Building the Kantorovich potential of six electrons on 8 sites of a face-centred cubic lattice

A finite lattice model has six electrons, at most two per site. With coordinates in units of 1/√2, the sites are A (1,0,0), B (2,3,0), C (1,1,1), D (2,2,1), E (1,3,1), F (0,4,1), G (2,1,2), H (2,3,2). The Coulomb pair energy 60/r is rounded to w = 60, 42, 35, 30, 27, 23, 20 at squared distances r² = 1, 2, 3, 4, 5, 7, 9. A pair on one site has w = 90. The mean occupations are ρ = A 0.2, B 1.8, C 0.4, D 0.8, E 0.4, F 0.2, G 1.8, H 0.4. A plan is a mixture of configurations (lists of occupied sites) with these means, and V is the least mean repulsion of any plan. No quantum state with these occupations has less.

The pair energies are
   A  B  C  D  E  F  G  H
A 90 27 60 35 27 20 35 23
B    90 35 60 60 35 30 42
C       90 60 42 27 60 35
D          90 60 30 60 60
E             90 60 35 60
F                90 23 35
G                   90 42
H                      90

Given any potential u on the sites, call a configuration's repulsion minus its sum of u its net energy. If c is the lowest of the 784 net energies, averaging gives V ≥ c + Σ u_i ρ_i. Start from u = 0. The lowest configuration is AABFGH, so V ≥ c = 90 + 27 + 20 + 35 + 23 + 27 + 20 + 35 + 23 + 35 + 30 + 42 + 23 + 35 + 42 = 507.

If every lowest configuration has at most k electrons in a set S, but ρ(S) > k, raising u on S by δ gains δ(ρ(S) − k), until a fuller configuration ties. Each step scans many sets for an S with a large gain. It lists the configurations that are lowest, then one that ties with them soonest and its present net energy.
1. S = BCDEG has ρ = 5.2 but gets 2 from AABFGH. ABCFGH has 3 there, at 529, so δ = 22. Now u = (0, 22, 22, 22, 22, 0, 22, 0), c = 463, V ≥ 577.4.
2. S = BCDEGH has ρ = 5.6 but gets at most 4 from AABFGH, ABCFGH. BBCFGH has 5 there, at 596 − 22 − 22 − 22 − 22 = 508, so δ = 45. Now u = (0, 67, 67, 67, 67, 0, 67, 45), c = 283, V ≥ 649.4.
3. S = BD has ρ = 2.6 but gets at most 2 from ABCFGH, BBCFGH. ABBDFG has 3 there, at 597 − 67 − 67 − 67 − 67 = 329, so δ = 46. Now u = (0, 113, 67, 113, 67, 0, 67, 45), c = 191, V ≥ 677.
4. S = DEGH has ρ = 3.4 but gets 2 from ABBDFG, BBCFGH. ABBGGH has 3 there, at 615 − 113 − 113 − 67 − 67 − 45 = 210, so δ = 19. Now u = (0, 113, 67, 132, 86, 0, 86, 64), c = 153, V ≥ 703.6.
5. S = CDEGH has ρ = 3.8 but gets at most 3 from ABBDFG, ABBGGH, BBCFGH. BBCGGH has 4 there, at 693 − 113 − 113 − 67 − 86 − 86 − 64 = 164, so δ = 11. Now u = (0, 113, 78, 143, 97, 0, 97, 75), c = 120, V ≥ 712.4.
6. S = DEG has ρ = 3 but gets at most 2 from ABBGGH, BBCFGH, BBCGGH. BBDFGG has 3 there, at 686 − 113 − 113 − 143 − 97 − 97 = 123, so δ = 3. Now u = (0, 113, 78, 146, 100, 0, 100, 75), c = 114, V ≥ 715.4.
7. S = CDEG has ρ = 3.4 but gets at most 3 from ABBGGH, BBCGGH, BBDFGG. BBCEGG has 4 there, at 722 − 113 − 113 − 78 − 100 − 100 − 100 = 118, so δ = 4. Now u = (0, 113, 82, 150, 104, 0, 104, 75), c = 102, V ≥ 717.
8. S = ACD has ρ = 1.4 but gets 1 from BBCEGG, BBCGGH, BBDEGG, BBDFGG. ABDEGG has 2 there, at 679 − 113 − 150 − 104 − 104 − 104 = 104, so δ = 2. Now u = (2, 113, 84, 152, 104, 0, 104, 75), c = 100, V ≥ 717.8.

The lowest configurations can now be mixed into ρ, and such a plan attains the bound:
probability | configuration | repulsion | sum of u
0.2 | ABDEGG | 679 | 579
0.2 | BBCDGH | 741 | 641
0.2 | BBCGGH | 693 | 593
0.2 | BBDEGG | 790 | 690
0.2 | BBDFGG | 686 | 586
Hence V = 0.2·679 + 0.2·741 + 0.2·693 + 0.2·790 + 0.2·686 = 717.8, which is 247.56 below the mean field, ½Σ_ij w_ij ρ_i ρ_j = 965.36. Relative to that 247.56, the gap was 85% initially, 28% after step 2, 5.7% after step 4, 0.97% after step 6 and 0.32% after step 7.

Since c doesn't depend on ρ, the same u is a tangent bound for every other density:
charge moved | tangent bound | exact | an optimal plan
0.2 from A to B | 717.8 + 0.2·111 = 740 | 740 | 0.4 BBDEGG + 0.2 BBCDGH + 0.2 BBCGGH + 0.2 BBDFGG
0.2 from E to C | 717.8 − 0.2·20 = 713.8 | 717.8 | 0.2 ABDEGG + 0.2 BBCDGG + 0.2 BBCDGH + 0.2 BBCGGH + 0.2 BBDFGG
0.2 from F to C | 717.8 + 0.2·84 = 734.6 | 738.6 | 0.2 ABDEGG + 0.2 BBCDGG + 0.2 BBCDGH + 0.2 BBCGGH + 0.2 BBDEGG
0.4 from H to C | 717.8 + 0.4·9 = 721.4 | 730.2 | 0.4 BBCDGG + 0.2 ABDEGG + 0.2 BBCDFG + 0.2 BBCEGG